Choosing operators to bound the splitting between two spin states: 6 electrons in 6 orbitals of oxirane with its C1–C2 bond stretched to 2.10 Å

Oxirane (C₂H₄O, SMILES C1CO1, with its heavy atoms numbered from the left), with its C1–C2 bond stretched from 1.46 to 2.10 Å. Bond lengths in Å: C1–H5, C2–H6 1.07. We keep 6 electrons in 6 atom-centred combinations of RHF/6-31G* orbitals, and freeze the other 18. They are 1 = sp(C1→H5), 2 = s(H5), 3 = sp(C2→H6), 4 = s(H6), 5 = p(C1), 6 = p(C2).

Let a_p and b_p remove an up and a down electron from orbital p, and E_pq = a_p†a_q + b_p†b_q. Then H = Σ h_pq E_pq + ½ Σ (pq|rs) (E_pq E_rs − δ_qr E_ps) is defined by these rounded integrals, with h_pq = h_qp and (pq|rs) = (qp|rs) = (rs|pq). Any others are set to zero. That can drop small repulsion integrals, apart from their mean field, which we add to h. With that and the rounding, this H is only a model of the active space. Energies are in millihartree.
h11 = −2258, h22 = −1860, h33 = −2258, h44 = −1860, h55 = −1984, h66 = −1984, h12 = −460, h13 = −5, h14 = −2, h15 = −56, h16 = 7, h23 = −2, h24 = −9, h25 = −42, h26 = 8, h34 = −460, h35 = −7, h36 = 56, h45 = −8, h46 = 42, h56 = 87
(11|11) = 827, (11|22) = 508, (11|33) = 230, (11|44) = 199, (11|55) = 588, (11|66) = 244, (22|22) = 812, (22|33) = 199, (22|44) = 192, (22|55) = 368, (22|66) = 200, (33|33) = 827, (33|44) = 508, (33|55) = 244, (33|66) = 588, (44|44) = 812, (44|55) = 200, (44|66) = 368, (55|55) = 567, (55|66) = 263, (66|66) = 567
(12|12) = 14, (15|15) = 68, (25|25) = 5, (34|34) = 14, (36|36) = 68, (46|46) = 5, (56|56) = 6
(11|12) = 11, (11|13) = −3, (11|15) = 4, (11|16) = 2, (11|24) = −2, (11|36) = −17, (11|46) = −6, (11|56) = 13, (22|12) = 24, (22|15) = 6, (22|24) = −6, (22|25) = 6, (22|26) = 2, (22|34) = 2, (22|36) = −14, (22|45) = 2, (22|46) = −6, (33|13) = −3, (33|15) = 17, (33|24) = −2, (33|25) = 6, (33|34) = 11, (33|35) = −2, (33|36) = −4, (33|56) = 13, (44|12) = 2, (44|15) = 14, (44|24) = −6, (44|25) = 6, (44|26) = −2, (44|34) = 24, (44|36) = −6, (44|45) = −2, (44|46) = −6, (55|12) = −7, (55|16) = −2, (55|25) = −3, (55|34) = −2, (55|35) = −2, (55|36) = −17, (55|46) = −5, (55|56) = 10, (66|12) = −2, (66|15) = 17, (66|16) = 2, (66|25) = 5, (66|34) = −7, (66|35) = 2, (66|46) = 3, (66|56) = 10
(12|56) = −2, (15|16) = 3, (15|25) = 4, (15|36) = −5, (15|56) = −5, (34|56) = −2, (35|36) = 3, (36|46) = 4, (36|56) = 5

Let E₁ be the lowest energy of this finite-basis H for 6 electrons with total spin 0 (sector 1), and E₂ that for 6 electrons with total spin 1 (sector 2), in the same orbitals. To bound E₂ − E₁ we need both energies from both sides. ⟨H⟩ is linear in the moments γ_pq = ⟨E_pq⟩ and Γ(pq|rs) = ⟨E_pq E_rs⟩ − δ_qr γ_ps, the spin-free one- and two-electron reduced density matrices (RDMs). As H is real, we can take the state to be real, with γ_pq = γ_qp and Γ(pq|rs) = Γ(rs|pq) = Γ(qp|sr). Minimizing ⟨H⟩ over all values of the moments that meet a chosen set of necessary conditions is a semidefinite program, and gives a lower bound (the variational 2-RDM method, or bootstrap).

Our operators are the excitations E_pq, the triplet excitations M_pq = √6 b_p†a_q, the singlet pairs S_pq = b_q a_p + b_p a_q, the triplet pairs T_pq = √6 a_q a_p, the hole pairs S† and T†, and c_p = √2 a_p and c†. The square roots only clear fractions. Averaging a state over all directions of its spin leaves γ and Γ unchanged, so we always do so, for trial states too. Then γ and Γ determine the averages of our operators' products. Normal ordering gives
⟨E_pq†E_rs⟩ = δ_pr γ_qs + Γ(qp|rs)
⟨S_pq†S_rs⟩ = Γ(pr|qs) + Γ(ps|qr)
⟨T_pq†T_rs⟩ = Γ(pr|qs) − Γ(ps|qr)
For holes, add 2δ_pq w_rs + 2δ_rs w_pq − δ_ps w_rq − δ_rq w_ps to each Γ(pq|rs), where w = δ − γ.

The N-representability conditions that we impose are:
- Sum rules, two for the number of electrons and one for the total spin: in sector 1, Σ γ_pp = 6, Σ_r Γ(pq|rr) = 5γ_pq and Σ_r Γ(pr|rq) = −γ_pq, and in sector 2, Σ γ_pp = 6, Σ_r Γ(pq|rr) = 5γ_pq and Σ Γ(pq|qp) = −10.
- Box bounds: 0 ≤ γ_pp ≤ 2, 0 ≤ Γ(pp|qq) ≤ 4, and any other γ is within ±1 and Γ within ±2.
- ⟨A†A⟩ ≥ 0 for each single operator A above.
- The square O†O has ⟨O†O⟩ ≥ 0 for every real combination O of the operators in a chosen basis, so that their moment matrix ⟨A†B⟩ is positive semidefinite. It has a block for each type of operator, and the constant 1 counts as type E. Complete blocks give the P (S, T), Q (S†, T†) and G (E, M) conditions.

This H is small enough to diagonalize, so we do that first. To make a trial state for each sector, we take the main kets of its exact lowest state, and optimize and round their amplitudes. Each trial state, which we don't normalize, gives an upper bound. In its kets, pq creates the singlet pair a_p†b_q† + a_q†b_p†, pp creates a_p†b_p†, and a lone p creates a_p†.
ψ₁ = 50|12 34 56⟩ + 47|11 34 56⟩ + 47|12 33 56⟩ + 44|11 33 56⟩ + 35|12 44 56⟩ + 35|22 34 56⟩ + 34|11 44 56⟩ + 34|22 33 56⟩ − 28|11 34 66⟩ − 28|12 33 55⟩ − 25|11 33 55⟩ − 25|11 33 66⟩ − 25|12 34 55⟩ − 25|12 34 66⟩ + 24|22 44 56⟩ − 23|11 34 55⟩ − 23|12 33 66⟩ − 22|11 44 66⟩ − 22|22 33 55⟩ − 20|12 44 66⟩ − 20|22 34 55⟩ − 16|12 44 55⟩ − 16|22 34 66⟩ − 15|11 44 55⟩ − 15|22 33 66⟩ − 13|22 44 55⟩ − 13|22 44 66⟩ + 3|11 36 45⟩ + 3|12 36 45⟩ + 3|15 26 33⟩ + 3|15 26 34⟩ + 2|15 26 44⟩ + 2|22 36 45⟩ + |11 26 34⟩ − |12 33 45⟩
Its energy is U₁ ≈ −9009.267, and its correlation energy, counted from the determinant of its most occupied natural orbitals, is 77. The orbitals hold 1.12, 0.88, 1.12, 0.88, 1.00 and 1.00 electrons.

ψ₂ = 100|12 34 5 6⟩ + 92|11 34 5 6⟩ + 92|12 33 5 6⟩ + 84|11 33 5 6⟩ + 71|12 44 5 6⟩ + 71|22 34 5 6⟩ + 66|11 44 5 6⟩ + 66|22 33 5 6⟩ + 50|22 44 5 6⟩ − 7|11 36 4 5⟩ − 7|12 36 4 5⟩ + 7|15 33 2 6⟩ + 7|15 34 2 6⟩ − 6|12 66 3 5⟩ − 6|34 55 1 6⟩ − 5|11 66 3 5⟩ − 5|12 66 4 5⟩ + 5|15 44 2 6⟩ − 5|22 36 4 5⟩ − 5|33 55 1 6⟩ − 5|34 55 2 6⟩ + 4|11 33 2 6⟩ + 4|11 33 4 5⟩ + 4|11 34 2 6⟩ − 4|11 66 4 5⟩ + 4|12 33 4 5⟩ − 4|22 66 3 5⟩ − 4|22 66 4 5⟩ − 4|33 55 2 6⟩ − 4|44 55 1 6⟩ − 4|44 55 2 6⟩ − 3|11 44 3 5⟩ − 3|12 44 3 5⟩ − 3|22 33 1 6⟩ − 3|22 34 1 6⟩ − |12 55 3 6⟩ − |34 66 1 5⟩
Its energy is U₂ ≈ −8899.000, and its correlation energy, counted from the determinant of its most occupied natural orbitals, is 30. The orbitals hold 1.10, 0.89, 1.10, 0.89, 1.00 and 1.00 electrons, each rounded separately. We also solve each sector with complete blocks beforehand, and use those bounds and the exact energies to decide when to stop.

Each sector's gap is its U minus its lower bound, a gain is a rise of that bound, and the window on E₂ − E₁ is the sum of the two gaps. We use one basis for both sectors. We start from 36 operators, and add 14 by a quick search in sector 1 that, after each solve, takes the candidate with the highest estimated gain per operator. That gives this basis:
Complete blocks: S, T
Block E: E11, E22, E33, E44, E66
Block S†: S12†, S22†, S33†, S34†, S44†, S56†, S66†
Block T†: T15†, T25†
The bounds are then −9300.5 and −9367.

At each step we look for single operators or groups of up to three that would rule out either sector's minimizer, and shortlist them by cheap estimates that use the trial states. We try each candidate by solving both sectors again, and keep the one that narrows the window most per operator. Those that we show or work through are picked afterwards: the winner, the best for each sector alone, and a sample that favours the better ones. We give each with the lowest eigenvalue that its block would have at each sector's minimizer. It can gain only where that is negative. Choices are made before rounding, and ties or very near ties are broken arbitrarily. Gains, losses and computed bounds follow from the rounded gaps, so a very small gain or loss shows as zero. Moments, matrix entries, weights and other diagnostics are each rounded from unrounded values, so they can disagree in the last digits, or show as zero when small. Numbers are computed in floating point unless they are called proved. Proved bounds are rounded outwards, and their differences come from the printed numbers. By the minimizer we mean the optimal moments, taken near their analytic centre if they aren't unique.

Step 1. The gaps are 291.2 and 468. We try 29 candidates, and show 6.
The minimizer in sector 2 has Γ(33|66) = 0.65 (1.10 in ψ₂), γ33 = 1.144, γ44 = 0.86, γ66 = 0.950, Γ(33|33) = 0.51, Γ(33|44) = 0.67, Γ(44|44) = 0.22, Γ(44|66) = 0.77 and Γ(66|66) = 0.29. For O = E33 + 0.8 E66 + 0.6 E44 − 2.3,
⟨O†O⟩ = [γ33 + Γ(33|33)] + 0.64[γ66 + Γ(66|66)] + 0.36[γ44 + Γ(44|44)] + 5.29 + 1.6Γ(33|66) + 1.2Γ(33|44) − 4.6γ33 + 0.96Γ(44|66) − 3.68γ66 − 2.76γ44 = 8.13 (diagonal) − 8.55 (cross terms) = −0.42, against 0.085 in ψ₂.
add | eigenvalue in sector 1 | in sector 2 | gain in sector 1 | in sector 2
1 | −0.077 | −0.090 | 70.2 | 83
E55, E65 | −0.66 | −1.0 | 71.0 | 100
S46† | −0.46 | −0.43 | 8.2 | 6
T26† | −0.032 | −0.41 | 0.1 | 13
T36† | −0.11 | −1.2 | 0.4 | 7
T46† | −0.068 | −1.0 | 0.3 | 7
We keep the constant.

The dual solution is a certificate: it writes ⟨H⟩ as the bound plus nonnegative terms, such as weighted squares. A term's slack is its value in ψ, so the slacks add up to the gap and show where the bound, or ψ, falls short. In a tight certificate, an operator's square can therefore have a large weight only if the operator nearly annihilates ψ. A certificate's split into squares isn't unique, so squares that we quote in different places can come from different splits.

Step 2. The gaps are 221.0 and 385. We try 28 candidates, and show 8.
The minimizer in sector 1 has Γ(36|64) = −0.75 (−0.48 in ψ₁; coefficient 8 in ⟨H⟩, counting every term with this moment) and Γ(46|64) = −0.78 (−0.40 in ψ₁; coefficient 5 in ⟨H⟩). For A = S36† and B = S46†,
⟨A†A⟩ = 2 − γ33 − γ66 + Γ(33|66) + Γ(36|63) = 0.07
⟨A†B⟩ = −γ34 + Γ(34|66) + Γ(36|64) = −0.80, ⟨B†B⟩ = 2 − γ44 − γ66 + Γ(44|66) + Γ(46|64) = 0.35
So O = A + 0.8B has ⟨O†O⟩ = −1.0, against 0.01 in ψ₁.
add | eigenvalue 1 | eigenvalue 2 | gain 1 | gain 2
E12 | −0.16 | −0.12 | 15.0 | 7
E25 | −0.31 | −0.56 | 6.1 | 5
E26 | −0.24 | −0.55 | 5.4 | 5
S13† | −0.61 | −0.69 | 6.7 | 20
S16† | −1.2 | −0.55 | 11.9 | 6
S24† | −0.33 | −0.87 | 7.7 | 26
S36†, S46† | −1.4 | −1.3 | 60.6 | 40
T12†, T23†, T24† | −1.7 | −3.3 | 14.7 | 28
We keep S36† and S46†. The operator S46† + 1.1 S36† puts an electron into the bonding combination of s(H6) and sp(C2→H6), φ4 + 1.1φ3 (where φ_p is orbital p), which already holds 1.98 electrons. So its square averages to only 0.025 in ψ₁, against 0.62 for S46† alone. The new certificate in sector 1 has S46† in the square of S36† + 0.73 S46† + 0.08 S33† − 0.07 S44† + …, with weight 116, and its cross terms with S46† supply −169 of the coefficient −920 of γ34 in ⟨H⟩.

Step 3. The gaps are 160.4 and 345. We try 25 candidates, and show 7.
Sector 1. Terms with most slack, taking at most one from each block: the square of S22 + 0.9 S11 + 0.73 S55 − 0.63 S12 + … with weight 25 has 34; the square of E33 + 0.69 E44 + 0.69 E66 − 1.92 + … with weight 166 has 28; the square of T36 + 0.73 T15 − 0.6 T45 − 0.51 T16 + … with weight 3.8 has 25.
Sector 2. Slack in each block or other part of the certificate, leaving out any that rounds to zero: single operators 29, E 18, S 116, S† 7, T 175.
Sector 2. The off-diagonal moments that lower the minimizer's energy most, relative to ψ₂, are γ56 = −0.86 (0.00 in ψ₂; coefficient 174 in ⟨H⟩), Γ(11|56) = −1.12 (0.00 in ψ₂; coefficient 26 in ⟨H⟩), Γ(33|56) = −0.99 (0.00 in ψ₂; coefficient 26 in ⟨H⟩) and Γ(15|51) = −0.97 (−0.62 in ψ₂; coefficient 68 in ⟨H⟩).
The minimizer in sector 1 has γ24 = 0.38 (0.00 in ψ₁; coefficient −18 in ⟨H⟩) and Γ(23|43) = 0.18 (0.00 in ψ₁; coefficient 0 in ⟨H⟩). For A = S33†, B = S24† and C = S44†,
⟨A†A⟩ = 4 − 4γ33 + 2Γ(33|33) = 0.48
⟨A†B⟩ = 2Γ(23|43) = 0.37, ⟨B†B⟩ = 2 − γ22 − γ44 + Γ(22|44) + Γ(24|42) = 0.54
⟨A†C⟩ = 2Γ(34|34) = 0.68, ⟨B†C⟩ = −2γ24 + 2Γ(24|44) = −0.52, ⟨C†C⟩ = 4 − 4γ44 + 2Γ(44|44) = 0.99
So O = A − 0.9B − 0.8C has ⟨O†O⟩ = −1.0, against 0.52 in ψ₁.
add | eigenvalue 1 | eigenvalue 2 | gain 1 | gain 2
S13† | −0.67 | −0.66 | 17.9 | 18
S14† | −0.71 | −0.67 | 17.1 | 19
S24† | −0.70 | −0.84 | 17.6 | 23
S55† | −0.70 | −0.90 | 9.8 | 19
T12†, T13†, T24† | −1.8 | −2.3 | 22.1 | 29
T12†, T23†, T24† | −2.0 | −2.8 | 20.4 | 22
T13†, T24†, T34† | −1.8 | −2.2 | 19.3 | 27
We keep S24†, which puts a singlet pair into s(H5) and s(H6).

Step 4. The gaps are 142.8 and 322. We try 29 candidates, and show 6.
The minimizer in sector 2 has Γ(11|11) = 0.33 (0.52 in ψ₂), γ11 = 1.166 (1.10 in ψ₂), Γ(11|12) = 0.50 (0.55 in ψ₂; coefficient 22 in ⟨H⟩), γ12 = 0.98 and Γ(12|21) = 0.64. For O = E11 + 0.6 E21 − 1.6,
⟨O†O⟩ = [γ11 + Γ(11|11)] + 0.36[γ11 + Γ(12|21)] + 2.56 + 1.2Γ(11|12) − 3.2γ11 − 1.92γ12 = 1.50 + 0.65 + 2.56 + 0.60 − 3.73 − 1.88 = −0.30, against 0.045 in ψ₂.
add | eigenvalue 1 | eigenvalue 2 | gain 1 | gain 2
E15, E25, E36 | −1.2 | −1.3 | 17.2 | 42
E15, E36 | −0.70 | −0.50 | 11.9 | 9
E21 | −0.19 | −0.27 | 9.4 | 21
E34 | −0.22 | −0.084 | 13.4 | 3
S11† | −0.28 | −0.56 | 4.6 | 16
S16† | −1.1 | −0.71 | 14.1 | 8
We keep E21, which moves an electron from sp(C1→H5) to s(H5). The operator E21 − 1.1 E22 takes an electron from the antibonding combination of sp(C1→H5) and s(H5), φ1 − 1.1φ2, which holds only 0.018 electrons. So its square averages to only 0.058 in ψ₂, against 1.7 for E21 alone. The new certificate in sector 2 has E21 in the square of E21 − 0.88 E33 − 0.85 E22 + 1.31 + …, with weight 57.

Step 5. The gaps are 133.4 and 301. We try 25 candidates, and show 7.
The minimizer in sector 1 has Γ(16|44) = −0.67 (0.00 in ψ₁; coefficient 0 in ⟨H⟩), Γ(26|44) = −0.55 (0.00 in ψ₁; coefficient −4 in ⟨H⟩), γ44 = 0.87, γ66 = 0.97, Γ(16|61) = −0.59, Γ(16|62) = −0.44, Γ(26|62) = −0.37 and Γ(44|44) = 0.25. For O = E16 + 0.8 E26 + 0.7 E44,
⟨O†O⟩ = [γ66 + Γ(16|61)] + 0.64[γ66 + Γ(26|62)] + 0.49[γ44 + Γ(44|44)] + 1.6Γ(16|62) + 1.4Γ(16|44) + 1.12Γ(26|44) = 0.38 + 0.38 + 0.55 − 0.70 − 0.94 − 0.62 = −0.95, against 0.60 in ψ₁.
add | eigenvalue 1 | eigenvalue 2 | gain 1 | gain 2
E15 | −0.37 | −0.39 | 4.9 | 7
E16, E26 | −0.91 | −0.85 | 9.0 | 9
E43 | −0.14 | −0.13 | 15.2 | 18
S15† | −0.55 | −0.56 | 8.5 | 9
S15†, S25† | −0.83 | −1.2 | 12.5 | 39
S35† | −0.37 | −0.44 | 5.5 | 5
S55† | −0.71 | −1.1 | 10.0 | 22
We keep E43, which moves an electron from sp(C2→H6) to s(H6).

Step 6. The gaps are 118.2 and 282.5. We try 24 candidates, and show 7.
Sector 1. Slack by part: E 25, S 66, S† 11, T 14, T† 2.
Sector 1. Terms with most slack: the square of S22 + 0.89 S55 + 0.88 S11 − 0.51 S15 + … with weight 19 has 32; the square of E33 + 0.66 E66 + 0.6 E44 − 2.24 + … with weight 210 has 20.
The minimizer in sector 2 has Γ(23|32) = −0.70 (−0.49 in ψ₂; coefficient 0 in ⟨H⟩) and Γ(23|42) = −0.54 (−0.44 in ψ₂; coefficient 0 in ⟨H⟩). For A = S23† and B = S24†,
⟨A†A⟩ = 2 − γ22 − γ33 + Γ(22|33) + Γ(23|32) = 0.29
⟨A†B⟩ = −γ34 + Γ(22|34) + Γ(23|42) = −0.68, ⟨B†B⟩ = 2 − γ22 − γ44 + Γ(22|44) + Γ(24|42) = 0.53
So O = A + 0.8B has ⟨O†O⟩ = −0.46, against 0.024 in ψ₂.
add | eigenvalue 1 | eigenvalue 2 | gain 1 | gain 2
E15, E25, E36 | −1.3 | −1.2 | 17.5 | 42.5
E16 | −0.42 | −0.31 | 4.9 | 4.0
E56 | −0.10 | −0.14 | 1.3 | 7.3
S14† | −0.51 | −0.58 | 9.2 | 6.5
S16† | −1.1 | −0.72 | 13.2 | 7.2
S23† | −0.34 | −0.45 | 4.0 | 6.6
S55† | −0.73 | −1.1 | 11.0 | 20.2
We keep S55†, which puts a singlet pair into p(C1). The new certificate in sector 2 has S55† in the square of S55† − 0.93 S56† + 0.72 S22† + 0.7 S66† + …, with weight 12, and its cross terms with S55† supply 45 of the coefficient 174 of γ56 in ⟨H⟩.

Step 7. The gaps are 107.2 and 262.3. We try 25 candidates, and show 10.
The minimizer in sector 2 has Γ(15|52) = −0.78 (−0.48 in ψ₂; coefficient 8 in ⟨H⟩) and Γ(15|51) = −0.92 (−0.62 in ψ₂; coefficient 68 in ⟨H⟩). For A = S15† and B = S25†,
⟨A†A⟩ = 2 − γ11 − γ55 + Γ(11|55) + Γ(15|51) = 0
⟨A†B⟩ = −γ12 + Γ(12|55) + Γ(15|52) = −0.85, ⟨B†B⟩ = 2 − γ22 − γ55 + Γ(22|55) + Γ(25|52) = 0.23
So O = A + 0.9B has ⟨O†O⟩ = −1.3, against 0.02 in ψ₂.
add | eigenvalue 1 | eigenvalue 2 | gain 1 | gain 2
E12 | −0.083 | −0.066 | 8.2 | 7.9
E15 | −0.36 | −0.29 | 5.1 | 2.9
E16 | −0.45 | −0.29 | 5.4 | 3.0
E34 | −0.061 | −0.077 | 4.7 | 4.4
E56 | −0.064 | −0.074 | 1.7 | 6.9
S11† | −0.30 | −0.33 | 4.4 | 4.6
S15†, S25† | −1.1 | −1.0 | 18.7 | 53.7
S16† | −1.1 | −0.73 | 17.0 | 6.6
S45† | −0.53 | −0.46 | 8.0 | 3.4
T12† | −0.61 | −0.010 | 5.7 | 0.1
We keep S15† and S25†. The operator S25† + 1.1 S15† puts an electron into the bonding combination of s(H5) and sp(C1→H5), φ2 + 1.1φ1, which already holds 1.98 electrons. So its square averages to only 0.027 in ψ₂, against 0.62 for S25† alone. The new certificate in sector 2 has S25† in the square of S15† + 0.69 S25† + 0.07 S55† + 0.04 S22† + …, with weight 80, and its cross terms with S25† supply −24 of the coefficient −84 of γ25 in ⟨H⟩.

Step 8. The gaps are 88.5 and 208.6. We try 24 candidates, and show 12.
The minimizer in sector 2 has γ56 = −0.88 (0.00 in ψ₂; coefficient 174 in ⟨H⟩) and Γ(35|63) = 0.78 (0.00 in ψ₂; coefficient 6 in ⟨H⟩). For A = S35† and B = S36†,
⟨A†A⟩ = 2 − γ33 − γ55 + Γ(33|55) + Γ(35|53) = 0.05
⟨A†B⟩ = −γ56 + Γ(33|56) + Γ(35|63) = 0.64, ⟨B†B⟩ = 2 − γ33 − γ66 + Γ(33|66) + Γ(36|63) = 0.29
So O = A − 0.8B has ⟨O†O⟩ = −0.79, against 0.67 in ψ₂.
add | eigenvalue 1 | eigenvalue 2 | gain 1 | gain 2
E12 | −0.073 | −0.050 | 6.5 | 3.2
E14, E23 | −0.27 | −0.71 | 2.1 | 16.0
E15, E25, E36 | −0.88 | −0.73 | 7.1 | 6.1
E15, E36 | −0.43 | −0.39 | 4.1 | 2.9
E56 | −0.058 | −0.055 | 0.7 | 2.9
S11† | −0.36 | −0.45 | 5.5 | 6.7
S13† | −0.53 | −0.70 | 7.9 | 8.0
S14† | −0.38 | −0.73 | 5.9 | 10.8
S16† | −0.68 | −0.80 | 7.0 | 8.8
S23† | −0.27 | −0.56 | 4.0 | 8.4
S35† | −0.60 | −0.81 | 6.0 | 10.8
S45† | −0.54 | −0.66 | 8.4 | 6.9
We keep S35†, which puts a singlet pair into sp(C2→H6) and p(C1).

Step 9. The gaps are 82.5 and 197.8. We try 22 candidates, and show 8.
The minimizer in sector 1 has γ16 = −0.22 (0.00 in ψ₁; coefficient 14 in ⟨H⟩). For A = S66†, B = S16† and C = S56†,
⟨A†A⟩ = 4 − 4γ66 + 2Γ(66|66) = 0.55
⟨A†B⟩ = −2γ16 + 2Γ(16|66) = 0.57, ⟨B†B⟩ = 2 − γ11 − γ66 + Γ(11|66) + Γ(16|61) = 0.47
⟨A†C⟩ = −2γ56 + 2Γ(56|66) = 0.90, ⟨B†C⟩ = −γ15 + Γ(15|66) + Γ(16|65) = −0.12, ⟨C†C⟩ = 2 − γ55 − γ66 + Γ(55|66) + Γ(56|65) = 1.53
So O = A − 0.8B − 0.5C has ⟨O†O⟩ = −0.67, against 0.32 in ψ₁.
add | eigenvalue 1 | eigenvalue 2 | gain 1 | gain 2
E12 | −0.074 | −0.035 | 6.8 | 2.5
E14, E23 | −0.20 | −0.74 | 1.6 | 23.9
E31, E32, E41 | −0.15 | −1.1 | 2.2 | 29.4
E62 | −0.19 | −0.41 | 3.2 | 1.6
S14† | −0.30 | −0.81 | 3.9 | 14.9
S16† | −0.72 | −0.86 | 10.8 | 12.1
S23† | −0.31 | −0.65 | 4.5 | 12.7
T12† | −0.28 | −0.29 | 2.5 | 2.1
We keep S16†, which puts a singlet pair into sp(C1→H5) and p(C2). The new certificate in sector 2 has S16† in the square of S15† − 0.98 S16† − 0.66 S46† − 0.31 S36† + …, with weight 9.0, and its cross terms with S16† supply −5.5 of the coefficient −10 of γ13 in ⟨H⟩.

Step 10. The gaps are 71.7 and 185.7. We try 25 candidates, and show 8.
Sector 1. Slack by part: E 22, S 28, S† 8, T 12, T† 2.
Sector 1. Terms with most slack: the square of E33 + 0.58 E66 + 0.52 E44 − 1.8 + … with weight 216 has 16; the square of S12 − 0.84 S22 − 0.7 S11 − 0.41 S44 + … with weight 55 has 8.
The minimizer in sector 2 has Γ(14|42) = −0.81 (−0.44 in ψ₂; coefficient 0 in ⟨H⟩) and Γ(14|41) = −0.89 (−0.49 in ψ₂; coefficient 0 in ⟨H⟩). For A = S14† and B = S24†,
⟨A†A⟩ = 2 − γ11 − γ44 + Γ(11|44) + Γ(14|41) = 0.13
⟨A†B⟩ = −γ12 + Γ(12|44) + Γ(14|42) = −0.90, ⟨B†B⟩ = 2 − γ22 − γ44 + Γ(22|44) + Γ(24|42) = 0.27
So O = A + 0.9B has ⟨O†O⟩ = −1.3, against 0.02 in ψ₂.
add | eigenvalue 1 | eigenvalue 2 | gain 1 | gain 2
E32, E41 | −0.091 | −0.79 | 0.6 | 28.4
E34 | −0.067 | −0.059 | 7.4 | 7.3
E46 | −0.056 | −0.019 | 0.6 | 0.4
E56 | −0.050 | −0.054 | 1.0 | 0.7
M11, M22 | −0.077 | −0.087 | 4.3 | 4.1
S14† | −0.18 | −0.87 | 1.0 | 15.8
S45† | −0.11 | −0.41 | 1.3 | 4.5
T16†, T35†, T45† | −1.0 | −0.70 | 2.9 | 1.7
We keep S14†, which puts a singlet pair into sp(C1→H5) and s(H6). The operator S14† + 0.9 S24† puts an electron into the bonding combination of sp(C1→H5) and s(H5), φ1 + 0.9φ2, which already holds 1.98 electrons. So its square averages to only 0.019 in ψ₂, against 0.50 for S14† alone. The new certificate in sector 2 has S14† in the square of S14† + 0.94 S24† + 0.13 S66† − 0.07 S12† + …, with weight 17, and its cross terms with S14† supply −2.4 of the coefficient −4 of Γ(11|24) in ⟨H⟩.

Step 11. The gaps are 70.7 and 169.9. We try 24 candidates, and show 6.
The minimizer in sector 2 has Γ(16|62) = −0.87 (−0.49 in ψ₂; coefficient 0 in ⟨H⟩) and Γ(26|62) = −0.89 (−0.43 in ψ₂; coefficient 0 in ⟨H⟩). For A = S26† and B = S16†,
⟨A†A⟩ = 2 − γ22 − γ66 + Γ(22|66) + Γ(26|62) = 0.14
⟨A†B⟩ = −γ12 + Γ(12|66) + Γ(16|62) = −0.88, ⟨B†B⟩ = 2 − γ11 − γ66 + Γ(11|66) + Γ(16|61) = 0.30
So O = A + 0.9B has ⟨O†O⟩ = −1.2, against 0.04 in ψ₂.
add | eigenvalue 1 | eigenvalue 2 | gain 1 | gain 2
E12 | −0.071 | −0.041 | 7.1 | 3.1
E34 | −0.064 | −0.062 | 7.7 | 8.0
E56 | −0.048 | −0.033 | 1.3 | 0.7
S26† | −0.13 | −0.77 | 1.7 | 16.1
S45† | −0.12 | −0.61 | 1.7 | 15.1
T56† | −0.16 | −0.33 | 0.2 | 0.6
We keep S26†, which puts a singlet pair into s(H5) and p(C2). The operator S26† + 1.1 S16† puts an electron into the bonding combination of s(H5) and sp(C1→H5), φ2 + 1.1φ1, which already holds 1.98 electrons. So its square averages to only 0.018 in ψ₂, against 0.57 for S26† alone. The new certificate in sector 2 has S26† in the square of S16† + 0.86 S26† + 0.15 S44† − 0.13 S66† − 0.05 S22† + …, with weight 22, and its cross terms with S26† supply 14 of the coefficient 16 of γ26 in ⟨H⟩.

Step 12. The gaps are 69.0 and 153.8. We try 26 candidates, and show 7.
The minimizer in sector 2 has Γ(15|66) = −0.22 (0.01 in ψ₂; coefficient 34 in ⟨H⟩). For A = E66, B = E11, C = E22 and D = E51,
⟨A†A⟩ = γ66 + Γ(66|66) = 1.165
⟨A†B⟩ = Γ(11|66) = 1.126, ⟨B†B⟩ = γ11 + Γ(11|11) = 1.548
⟨A†C⟩ = Γ(22|66) = 0.940, ⟨B†C⟩ = Γ(11|22) = 0.697, ⟨C†C⟩ = γ22 + Γ(22|22) = 1.112
⟨A†D⟩ = Γ(15|66) = −0.217, ⟨B†D⟩ = Γ(11|15) = 0.044, ⟨C†D⟩ = Γ(15|22) = 0.038, ⟨D†D⟩ = γ11 + Γ(15|51) = 0.518
So O = A − 0.5B − 0.5C + 0.5D has ⟨O†O⟩ = −0.016, against 0.14 in ψ₂.
add | eigenvalue 1 | eigenvalue 2 | gain 1 | gain 2
E13, E23 | −0.079 | −0.73 | 0.6 | 28.2
E34 | −0.075 | −0.063 | 7.7 | 6.1
E35 | −0.022 | −0.26 | 0.2 | 1.7
E51 | −0.031 | −0.069 | 1.0 | 2.1
S11† | −0.34 | −0.38 | 3.9 | 5.4
S45† | −0.095 | −0.77 | 0.7 | 33.6
T36† | −0.32 | −1.0 | 1.2 | 1.8
We keep S45†, which puts a singlet pair into s(H6) and p(C1). To see why S35† and S45† go together, note that S35†|12 34 5 6⟩ = −S45†|12 33 5 6⟩ and S35†|12 36 4 5⟩ = −S45†|12 33 5 6⟩. In ψ₂, |12 34 5 6⟩, |12 36 4 5⟩ and |12 33 5 6⟩ have amplitudes 100, −7 and 92, so they cancel in S35† + S45†. Its square averages to 0.026 in ψ₂, against 0.42 for S35† alone. The new certificate in sector 2 has S45† in the square of S35† + 0.9 S45† + 0.1 S55† + 0.05 S24† + …, with weight 33, and its cross terms with S45† supply 2.9 of the coefficient 12 of Γ(25|44) in ⟨H⟩.

Step 13. The gaps are 68.3 and 120.2. We try 25 candidates, and show 7.
Sector 1. Off the diagonal, the energy is lowered most by γ56 = −0.88 (−0.84 in ψ₁; coefficient 174 in ⟨H⟩), Γ(15|15) = −0.09 (0.00 in ψ₁; coefficient 68 in ⟨H⟩) and Γ(15|63) = 0.44 (0.00 in ψ₁; coefficient −10 in ⟨H⟩).
Sector 2. Slack by part: single operators 37, E 6, S 31, S† 9, T 37.
The minimizer in sector 2 has Γ(13|32) = −0.91 (−0.54 in ψ₂; coefficient 0 in ⟨H⟩) and Γ(23|32) = −0.91 (−0.49 in ψ₂; coefficient 0 in ⟨H⟩). For A = S13† and B = S23†,
⟨A†A⟩ = 2 − γ11 − γ33 + Γ(11|33) + Γ(13|31) = 0
⟨A†B⟩ = −γ12 + Γ(12|33) + Γ(13|32) = −0.84, ⟨B†B⟩ = 2 − γ22 − γ33 + Γ(22|33) + Γ(23|32) = 0.07
So O = A + B has ⟨O†O⟩ = −1.6, against 0.02 in ψ₂.
add | eigenvalue 1 | eigenvalue 2 | gain 1 | gain 2
E34 | −0.076 | −0.057 | 8.2 | 4.1
E46 | −0.063 | −0.064 | 0.5 | 0.8
E56 | −0.050 | −0.052 | 1.0 | 0.5
S13† | −0.24 | −0.54 | 2.3 | 21.1
S13†, S23† | −0.30 | −1.1 | 3.3 | 53.8
T23† | −0.00085 | −0.33 | 0.0 | 1.5
T24† | −0.10 | −0.26 | 0.5 | 1.7
We keep S13† and S23†. Note that S13†|12 34 5 6⟩ = −S23†|11 34 5 6⟩. These kets have amplitudes 100 and 92 in ψ₂, so they cancel in S13† + 1.1 S23†. Its square averages to 0.040 in ψ₂, against 0.40 for S13† alone. The new certificate in sector 2 has S23† in the square of S23† + 0.55 S13† + 0.39 S24† + 0.05 S35† + …, with weight 39, and its cross terms with S23† supply 4.1 of the coefficient 12 of Γ(25|33) in ⟨H⟩.

Step 14. The gaps are 65.0 and 66.4. We try 27 candidates, and show 7.
Sector 2. Slack by part: E 7, S 17, S† 10, T 32.
The minimizer in sector 1 has γ25 = 0.06 (0.00 in ψ₁; coefficient −84 in ⟨H⟩) and Γ(12|21) = 0.68 (0.57 in ψ₁; coefficient 14 in ⟨H⟩). For A = T12†, B = T15† and C = T25†,
⟨A†A⟩ = 6 − 3γ11 − 3γ22 + Γ(11|22) − Γ(12|21) = 0
⟨A†B⟩ = −3γ25 + Γ(11|25) − Γ(12|51) = −0.18, ⟨B†B⟩ = 6 − 3γ11 − 3γ55 + Γ(11|55) − Γ(15|51) = 1.15
⟨A†C⟩ = 3γ15 + Γ(12|25) − Γ(15|22) = −0.03, ⟨B†C⟩ = −3γ12 + Γ(12|55) − Γ(15|52) = −1.38, ⟨C†C⟩ = 6 − 3γ22 − 3γ55 + Γ(22|55) − Γ(25|52) = 1.66
So O = A + 0.8B + 0.6C has ⟨O†O⟩ = −0.32, against 0.047 in ψ₁.
add | eigenvalue 1 | eigenvalue 2 | gain 1 | gain 2
E12 | −0.075 | −0.061 | 7.2 | 5.7
E34 | −0.073 | −0.064 | 8.8 | 4.5
E56 | −0.052 | −0.28 | 1.4 | 3.9
E62 | −0.0015 | −0.20 | 0.1 | 2.2
T12† | −0.16 | −0.15 | 0.5 | 0.8
T16†, T26†, T35† | −0.31 | −1.5 | 0.9 | 5.9
T46† | −0.34 | −0.92 | 1.8 | 1.1
We keep E34, which moves an electron from s(H6) to sp(C2→H6). Note that E34|12 34 56⟩ = E33|12 33 56⟩ and E34|12 36 45⟩ = −0.5 E33|12 33 56⟩. In ψ₁, |12 34 56⟩, |12 36 45⟩ and |12 33 56⟩ have amplitudes 50, 3 and 47, so they cancel in E34 − E33. Its square averages to 0.049 in ψ₁, against 1.4 for E34 alone. The new certificate in sector 1 has E34 in the square of E33 − 0.64 E34 + 0.53 E43 − 0.74 + …, with weight 171.

Step 15. The gaps are 56.2 and 61.9. We try 26 candidates, and show 7.
The minimizer in sector 2 has Γ(15|63) = 0.78 (0.00 in ψ₂; coefficient −10 in ⟨H⟩) and Γ(13|65) = −0.76 (0.00 in ψ₂; coefficient 0 in ⟨H⟩). For A = T16†, B = T35† and C = T26†,
⟨A†A⟩ = 6 − 3γ11 − 3γ66 + Γ(11|66) − Γ(16|61) = 1.36
⟨A†B⟩ = Γ(13|65) − Γ(15|63) = −1.54, ⟨B†B⟩ = 6 − 3γ33 − 3γ55 + Γ(33|55) − Γ(35|53) = 1.38
⟨A†C⟩ = −3γ12 + Γ(12|66) − Γ(16|62) = −1.45, ⟨B†C⟩ = Γ(23|65) − Γ(25|63) = −1.48, ⟨C†C⟩ = 6 − 3γ22 − 3γ66 + Γ(22|66) − Γ(26|62) = 1.69
So O = A + B + 0.9C has ⟨O†O⟩ = −4.2, against 1.4 in ψ₂.
add | eigenvalue 1 | eigenvalue 2 | gain 1 | gain 2
E12 | −0.054 | −0.033 | 6.2 | 3.9
E26 | −0.044 | −0.29 | 0.6 | 3.6
E35, E45 | −0.15 | −1.1 | 2.8 | 3.6
S11† | −0.31 | −0.25 | 2.7 | 5.8
T16†, T26†, T35† | −0.30 | −1.6 | 0.9 | 5.9
T16†, T35†, T45† | −0.71 | −1.5 | 1.8 | 6.2
T36† | −0.40 | −1.6 | 1.5 | 2.1
We keep E12, which moves an electron from s(H5) to sp(C1→H5). Note that E12|12 34 56⟩ = E11|11 34 56⟩ and E12|15 26 34⟩ = −0.5 E11|11 34 56⟩. In ψ₁, |12 34 56⟩, |15 26 34⟩ and |11 34 56⟩ have amplitudes 50, 3 and 47, so they cancel in E12 − E11. Its square averages to 0.049 in ψ₁, against 1.4 for E12 alone. The new certificate in sector 1 has E12 in the square of E11 − 0.69 E44 − 0.64 E12 + 1.4 + …, with weight 64, and its cross terms with E12 supply −197 of the coefficient −920 of γ12 in ⟨H⟩.

With 18 operators added, the gaps are 50.0 and 58.0. We stop here to keep the program small. Complete blocks would leave 6.74 and 7.97.

The sum-of-squares certificate for the conditions that we chose, rounded to rational numbers and verified in exact arithmetic, proves E₁ ≥ −9059.3. These are some of its main squares:
weight | operator | slack
338 | E33 + 0.35 E66 − 0.33 E34 − 1.29 + … | 6
111 | S22 − 0.69 S12 + 0.13 S11 − 0.07 S55 + … | 3
62 | T25 − 0.89 T15 + 0.07 T12 + … | 3
57 | T15† + 0.89 T25† | 2

The sum-of-squares certificate for the conditions that we chose, rounded to rational numbers and verified in exact arithmetic, proves E₂ ≥ −8957.1. These are some of its main squares:
weight | operator | slack
297 | E33 + 0.62 E66 + 0.49 E44 − 1.84 + … | 1
67 | S22† + 0.85 S12† + 0.16 S55† + 0.06 S25† + … | 1
65 | S34† + 0.79 S44† + 0.5 S33† + 0.11 S66† + … | 1
63 | S34 − 0.87 S44 − 0.51 S33 − 0.09 S66 + … | 1

With the trial states, we have proved −9059.3 ≤ E₁ ≤ −9009.2 and −8957.1 ≤ E₂ ≤ −8899.0, and so 52.1 ≤ E₂ − E₁ ≤ 160.3. In particular, sector 1 is the lower. This holds for this rounded H, and is not a bound for the real molecule. Our earlier diagonalization gave E₂ − E₁ ≈ 111.5.